Ising triangular-lattice fragment of seven spins with a mode that reaches three spins

With Pauli matrices X, Y, Z, and no cut-off on the quanta, whose energy is the unit,
H = h + a†a + gV(a + a†), g = 0.3,
h = X₁ + X₂ + X₃ + X₄ + X₅ + X₆ + X₇ + Z₁Z₂ + Z₂Z₃ + Z₂Z₄ + Z₃Z₄ + Z₄Z₅ + Z₄Z₆ + Z₅Z₆ + Z₅Z₇,
V = Z₃ + Z₄ + Z₆.
Enclose the lowest energy E.

Bounds are rounded outwards (lower ones down, upper ones up). Gaps come from the printed numbers.

h has the lowest level −8.44976. With |A|² = A†A, dropping |a + gV|² leaves h − 0.09V² ≥ −8.668, where
V² = 3 + 2(Z₃Z₄ + Z₃Z₆ + Z₄Z₆).
The bound ignores the commutators
C = [h, V] = −2i(Y₃ + Y₄ + Y₆),
D = [V, C] = −4(X₃ + X₄ + X₆),
C†C = 12 + 8(Y₃Y₄ + Y₃Y₆ + Y₄Y₆).

Eigenstates have ⟨[H, Va]⟩ = ⟨(C − V)a − gV²⟩ = 0. Adding cg times this and its adjoint turns the square into |a + g(1 − c)V − gcC|², and leaves h − g²[(1 + c²)V² − c(1 − c)D + c²C†C]. Its lowest level, a lower bound on E for any c, is at least −8.598 at c = 0.1, −8.582 at 0.15, −8.579 at 0.2, −8.590 at 0.25 and −8.613 at 0.3 (near the best of eleven values tried, 70 ms in all). For c = 0.2 the operator is
h − 0.0936V² + 0.0144D − 0.0036C†C = −0.324 + X₁ + X₂ + X₅ + X₇ + 0.9424(X₃ + X₄ + X₆) + Z₁Z₂ + Z₂Z₃ + Z₂Z₄ + Z₄Z₅ + Z₅Z₆ + Z₅Z₇ − 0.0288(Y₃Y₄ + Y₃Y₆ + Y₄Y₆) + 0.8128(Z₃Z₄ + Z₄Z₆) − 0.1872Z₃Z₆.

The adiabatic bound works with the coordinate q = (a + a†)/2 instead. The zero-point energy of an oscillator of frequency κ gives a†a ≥ (1 − κ²)q² − (1 − κ)/2, and what is left can be minimized at each q. The lowest level of h + 0.6qV is concave in q, so it lies above its chords, and its slope is at most 1.8 in size. At q = 0, ±0.2, …, ±1.2 it is at least −8.45, −8.469, −8.523, −8.613, −8.735, −8.888, −9.067. With κ = 0.65 the worst piece is −8.45 − 0.095q + 0.5775q² − 0.175, at q ≈ 0.082, so E ≥ −8.629. A finer and wider grid gives −8.581 at κ = 0.75, and a coherent state at q = 0 gives E ≤ −8.449.

Ritz gives −8.5178 with 1 quantum, −8.5262 with 2 and −8.527534 with 4. From below, E ≥ x if every 128×128 pivot Fₙ = h + n − x − (n + 1)g²VFₙ₊₁⁻¹V is positive, where a completed square shows Fₙ ≥ n/2 for large n. With that and Ritz at 16 quanta, E is in [−8.5275470, −8.5275469] (0.3 s). Relative to the shift from h's level (≈ 0.0778) the gaps are 181% (square), 66% (commutator) and 69% (adiabatic).

uncertified means | h | V² | D | C†C
lowest level at c = 0 | −8.43 | 2.68 | 10.62 | 14.96
at c = 0.2 | −8.43 | 2.63 | 10.54 | 15.28
Ritz state, with ⟨a†a⟩ ≈ 0.044 | −8.39 | 2.50 | 10.36 | 16.07

As g varies, with the lower bounds on the left:
g | square | commutator (c) | adiabatic (κ) | E | coherent state
0.075 | −8.463 | −8.457 (0.2) | −8.458 (0.985) | [−8.454, −8.453] | −8.449
0.15 | −8.501 | −8.479 (0.2) | −8.480 (0.94) | [−8.468, −8.467] | −8.449
0.225 | −8.567 | −8.518 (0.2) | −8.525 (0.85) | [−8.491, −8.490] | −8.449
0.3 | −8.668 | −8.579 (0.2) | −8.581 (0.75) | [−8.528, −8.527] | −8.449
0.45 | −9.019 | −8.818 (0.2) | −8.833 (0.35) | [−8.682, −8.681] | −8.452
0.6 | −9.736 | −9.474 (0.15) | −9.671 (0.1) | [−9.280, −9.279] | −9.194